A ladder of bounds on the lowest ¹A₁′, ³E′ and ¹E′ levels of LiHe₃⁷⁺ (centred triangle, R = 1 bohr)

Two electrons move in the continuum around fixed nuclei: He(1), He(2) and He(3) form an equilateral triangle, at a distance R from Li at its centre, where R = 1. In atomic units Ĥ = h₁ + h₂ + 1/r₁₂, with h = −∇²/2 − 3/r_Li − 2/r_He(1) − 2/r_He(2) − 2/r_He(3). Energies omit the nuclear repulsion, 3·6/1 + 3·4/1.732 ≈ 24.928. The point group is D3h, with Li at (0, 0, 0), He(1) at (1.00, 0, 0), He(2) at (−0.50, 0.87, 0) and He(3) at (−0.50, −0.87, 0). In each of the sectors ¹A₁′ (totally symmetric), ³E′ (transforming like x) and ¹E′, the levels are E₀ ≤ E₁ ≤ …, with each multiplet counted once. Enclose E₀.

Bounds are rounded outwards (lower ones and ρ down, upper ones up). Percentage gaps come from the printed numbers.

The simplest bound unites the centres. With the hydrogen-like g_A = −∇²/2 − 9/r_A, h = (1/3)g_Li + (2/9)g_He(1) + (2/9)g_He(2) + (2/9)g_He(3), so dropping the repulsion and filling each g's shells gives at least −81 for singlets (1s²) and −50.625 for triplets (1s 2s). The states of h below −2.93 are counted by the eigenvalues above 1 of its Birman–Schwinger kernel. Expanding that in 1540 Sturmians, with a bound on the rest, shows that eigenvalue number 15 is at most 0.968, so there are only 14: 4×a₁′ + 3×e′ + 2×a₂″ + e″. Gaussian orbitals |i⟩ approximate those, and 2×a₁′ + 2×e′ + e″ + a₂″ more allow for correlation. Bounds on their residuals prove h ≥ Σ eᵢ|i⟩⟨i| − 2.93(1 − P), where P projects on all 23. These are the main ones used below, with their radius about the centre of charge, their mean inverse distance from each kind of centre (which shows where they sit) and their e:

orbital | √⟨r²⟩ | ⟨1/r_Li⟩ | ⟨1/r_He(1)⟩ | e
1a₁′ | 0.569 | 2.99 | 1.02 | −10.535
1e′ | 1.06 | 1.13 | 1.20 | −7.012
2a₁′ | 1.21 | 1.49 | 1.10 | −6.001
2e′ | 1.4 | 0.89 | 0.86 | −4.390
3a₁′ | 1.6 | 0.78 | 0.72 | −3.858
3e′ | 2.0 | 0.70 | 0.62 | −3.397

¹A₁′ has 6·7/2 (a₁′⊗a₁′) + 5·6/2 (e′⊗e′) + 3·4/2 (a₂″⊗a₂″) + 2·3/2 (e″⊗e″) = 45 configurations. ³E′ has 6·5 (a₁′⊗e′) + 5·4/2 (e′⊗e′) + 3·2 (a₂″⊗e″) + 2·1/2 (e″⊗e″) = 47 configurations. ¹E′ has 6·5 (a₁′⊗e′) + 5·6/2 (e′⊗e′) + 3·2 (a₂″⊗e″) + 2·3/2 (e″⊗e″) = 54 configurations. Without repulsion a configuration has its bare energy, the sum of its e. A state with an electron outside P is only known to lie above −10.535 − 2.93 = −13.465, a ceiling on every bound from these orbitals. Bazley's projection restores part of the repulsion: by Cauchy–Schwarz, 1/r₁₂ is at least the operator that is (Q r₁₂ Q)⁻¹ on a set Q of configurations and 0 elsewhere, so that replacement lowers every level.

Alone in Q, a configuration is lifted by 1/⟨r₁₂⟩, which is less than its true ⟨1/r₁₂⟩, while the others stay at their bare energies. The lowest few are:

sector | configuration | bare | ⟨r₁₂⟩ | bare + 1/⟨r₁₂⟩ | ⟨1/r₁₂⟩
¹A₁′ | (1a₁′)² | −10.535 − 10.535 = −21.070 | 0.7227 | −19.69 | 1.88
¹A₁′ | 1a₁′ 2a₁′ | −10.535 − 6.001 = −16.536 | 1.197 | −15.70 | 1.29
¹A₁′ | 1a₁′ 3a₁′ | −10.535 − 3.858 = −14.393 | 1.565 | −13.75 | 0.773
¹A₁′ | (1e′)² | −7.012 − 7.012 = −14.024 | 1.208 | −13.20 | 1.24
³E′ | 1a₁′ 1e′ | −10.535 − 7.012 = −17.547 | 1.218 | −16.73 | 0.943
³E′ | 1a₁′ 2e′ | −10.535 − 4.390 = −14.925 | 1.401 | −14.21 | 0.828
³E′ | 1a₁′ 3e′ | −10.535 − 3.397 = −13.932 | 1.969 | −13.42 | 0.623
³E′ | 1e′ 2a₁′ | −7.012 − 6.001 = −13.013 | 1.720 | −12.43 | 0.692
¹E′ | 1a₁′ 1e′ | −10.535 − 7.012 = −17.547 | 1.035 | −16.58 | 1.22
¹E′ | 1a₁′ 2e′ | −10.535 − 4.390 = −14.925 | 1.375 | −14.20 | 0.907
¹E′ | (1e′)² | −7.012 − 7.012 = −14.024 | 1.381 | −13.30 | 0.981
¹E′ | 1a₁′ 3e′ | −10.535 − 3.397 = −13.932 | 1.948 | −13.42 | 0.710

With Q made of all configurations of the lowest orbitals (14 s in all), each sector's first two levels are bounded as follows:

orbitals | size of Q in ¹A₁′ | E₀ ≥ | E₁ ≥ | size of Q in ³E′ | E₀ ≥ | E₁ ≥ | size of Q in ¹E′ | E₀ ≥ | E₁ ≥
1 | 1 | −19.687 | −16.536 | 0 | −17.547 | −14.925 | 0 | −17.547 | −14.925
3 | 2 | −19.663 | −16.536 | 1 | −16.727 | −14.925 | 2 | −16.567 | −14.925
4 | 4 | −19.579 | −15.573 | 2 | −16.704 | −14.925 | 3 | −16.565 | −14.925
5 | 5 | −19.573 | −15.573 | 2 | −16.704 | −14.925 | 3 | −16.565 | −14.925
8 | 10 | −19.568 | −15.571 | 7 | −16.697 | −14.207 | 9 | −16.550 | −14.184
14 | 20 | −19.546 | −15.536 | 17 | −16.675 | −14.202 | 21 | −16.513 | −14.181
19 | 31 | −19.511 | −15.503 | 31 | −16.670 | −14.161 | 37 | −16.500 | −14.134
23 | 45 | −19.453 | −15.418 | 47 | −16.646 | −14.155 | 54 | −16.458 | −14.131

For a normalized ψ of K symmetrized correlated Gaussians, λ = ⟨Ĥ⟩ is an upper bound and r = (Ĥ − λ)ψ is the residual. If λ < ρ ≤ E₁, then (Ĥ − E₀)(Ĥ − ρ) ≥ 0, which gives Temple's E₀ ≥ λ − ‖r‖²/(ρ − λ). Even with half its kinetic energy, h is certified to stay above −16.2. So with T the electrons' kinetic energy and any s > 0, Ĥ + c ≥ (T + s)/2 for c = 32.4 + s/2. Dividing the product by Ĥ + c discounts the residual's short wavelengths, and gives the weighted bound E₀ ≥ λ − μ(ρ + c)/(ρ − λ) for a certified μ ≥ 2⟨r|(T + s)⁻¹|r⟩. Both norms are rounded up far enough to cover the rounding of λ.

¹A₁′ has ρ = −15.418, s = 5 and c = 34.9:

K | λ | ‖r‖² | μ | Temple's bound | weighted bound | seconds
2 | −19.077 | 38.8 | 0.490 | −29.7 | −21.686 | 0.2
4 | −19.248 | 26.8 | 0.173 | −26.25 | −20.128 | 0.4
8 | −19.306 | 18.7 | 0.0517 | −24.12 | −19.566 | 1
16 | −19.3266 | 7.89 | 0.00858 | −21.35 | −19.3694 | 2.0
32 | −19.32962 | 3.57 | 0.00111 | −20.243 | −19.33515 | 4.9
64 | −19.330003 | 1.24 | 9.13×10⁻⁵ | −19.647 | −19.330458 | 16
128 | −19.3300337 | 0.450 | 7.68×10⁻⁶ | −19.446 | −19.3300720 | 61

In the last row ρ − λ = 3.9120337, so the weighted bound subtracts 7.68×10⁻⁶·19.482/3.9120337 ≤ 0.0000383.

³E′ has ρ = −14.155, s = 10 and c = 37.4:

K | λ | ‖r‖² | μ | Temple's bound | weighted bound | seconds
2 | −16.165 | 29.8 | 0.620 | −31.0 | −23.336 | 0.2
4 | −16.468 | 21.9 | 0.229 | −25.94 | −18.770 | 0.5
8 | −16.584 | 15.8 | 0.0777 | −23.09 | −17.328 | 1
16 | −16.616 | 8.82 | 0.0161 | −20.20 | −16.769 | 2.1
32 | −16.6231 | 3.86 | 0.00269 | −18.19 | −16.6485 | 5.8
64 | −16.62410 | 1.62 | 0.000322 | −17.281 | −16.62714 | 17
128 | −16.624219 | 0.644 | 3.55×10⁻⁵ | −16.886 | −16.624554 | 59

In the last row ρ − λ = 2.469219, so the weighted bound subtracts 3.55×10⁻⁵·23.245/2.469219 ≤ 0.000335.

¹E′ has ρ = −14.131, s = 10 and c = 37.4:

K | λ | ‖r‖² | μ | Temple's bound | weighted bound | seconds
2 | −15.983 | 31.2 | 0.592 | −32.9 | −23.422 | 0.1
4 | −16.264 | 22.6 | 0.208 | −26.9 | −18.534 | 0.2
8 | −16.354 | 16.3 | 0.0778 | −23.69 | −17.169 | 0.6
16 | −16.386 | 9.91 | 0.0212 | −20.79 | −16.605 | 1.4
32 | −16.3957 | 3.85 | 0.00341 | −18.10 | −16.4308 | 4.0
64 | −16.39702 | 1.77 | 0.000398 | −17.179 | −16.40111 | 15
128 | −16.397165 | 0.682 | 4.63×10⁻⁵ | −16.699 | −16.397641 | 55

In the last row ρ − λ = 2.266165, so the weighted bound subtracts 4.63×10⁻⁵·23.269/2.266165 ≤ 0.000476.

Here are the lower bounds together. In brackets is each one's gap to the best upper bound, relative to the ionization energy (the ion's ground energy, from a separate trial function, less this level's upper bound: −10.533 + 19.330 = 8.797 for ¹A₁′, −10.533 + 16.624 = 6.091 for ³E′, −10.533 + 16.397 = 5.864 for ¹E′).

method | ¹A₁′ | ³E′ | ¹E′
united centres | −81 (701%) | −50.625 (558%) | −81 (1102%)
bare | −21.070 (20%) | −17.547 (15%) | −17.547 (20%)
Bazley, one configuration | −19.687 (4.1%) | −16.727 (1.7%) | −16.581 (3.1%)
Bazley, 23 orbitals | −19.453 (1.4%) | −16.646 (0.36%) | −16.458 (1.0%)
Temple | −19.446 (1.3%) | −16.886 (4.3%) | −16.699 (5.1%)
weighted | −19.3300720 (0.00044%) | −16.624554 (0.0055%) | −16.397641 (0.0081%)
E₀ ∈ | [−19.3300720, −19.3300337] | [−16.624554, −16.624219] | [−16.397641, −16.397165]

³E′ − ¹A₁′ is in [2.7054797, 2.7058530], and the first row whose bound on ³E′ proves that order is "bare". ¹E′ − ¹A₁′ is in [2.9323927, 2.9329070], and the first row whose bound on ¹E′ proves that order is "bare". Adding at least 24.928 for the centres puts ¹A₁′ above 5.597, at least 12.819 above separated ground-state Li⁺ + He²⁺ + He²⁺ + He²⁺ (at most −(3 − 5/16)² ≤ −7.222, by a screened 1s² trial function). Adding at least 24.928 for the centres puts ³E′ above 8.303, at least 14.803 above separated ground-state Li²⁺ + He⁺ + He²⁺ + He²⁺ (−9/2 − 2 = −6.5). The lowest triplet is ³E′, as the same methods give ³A₁′ ≥ −15.677, ³A₂″ ≥ −15.112, ³E″ ≥ −13.586 and at least −13.465 in every other sector. The last trial functions have these means, which are not bounds (Σ runs over the electrons, and equivalent centres are averaged):

state | kinetic energy | r₁₂ | 1/r₁₂ | Σ1/r_Li | Σ1/r_He(1)
¹A₁′ | 7.771 | 0.827 | 1.603 | 5.428 | 2.070
³E′ | 7.754 | 1.27 | 0.896 | 3.983 | 2.221
¹E′ | 7.940 | 1.14 | 1.078 | 4.057 | 2.207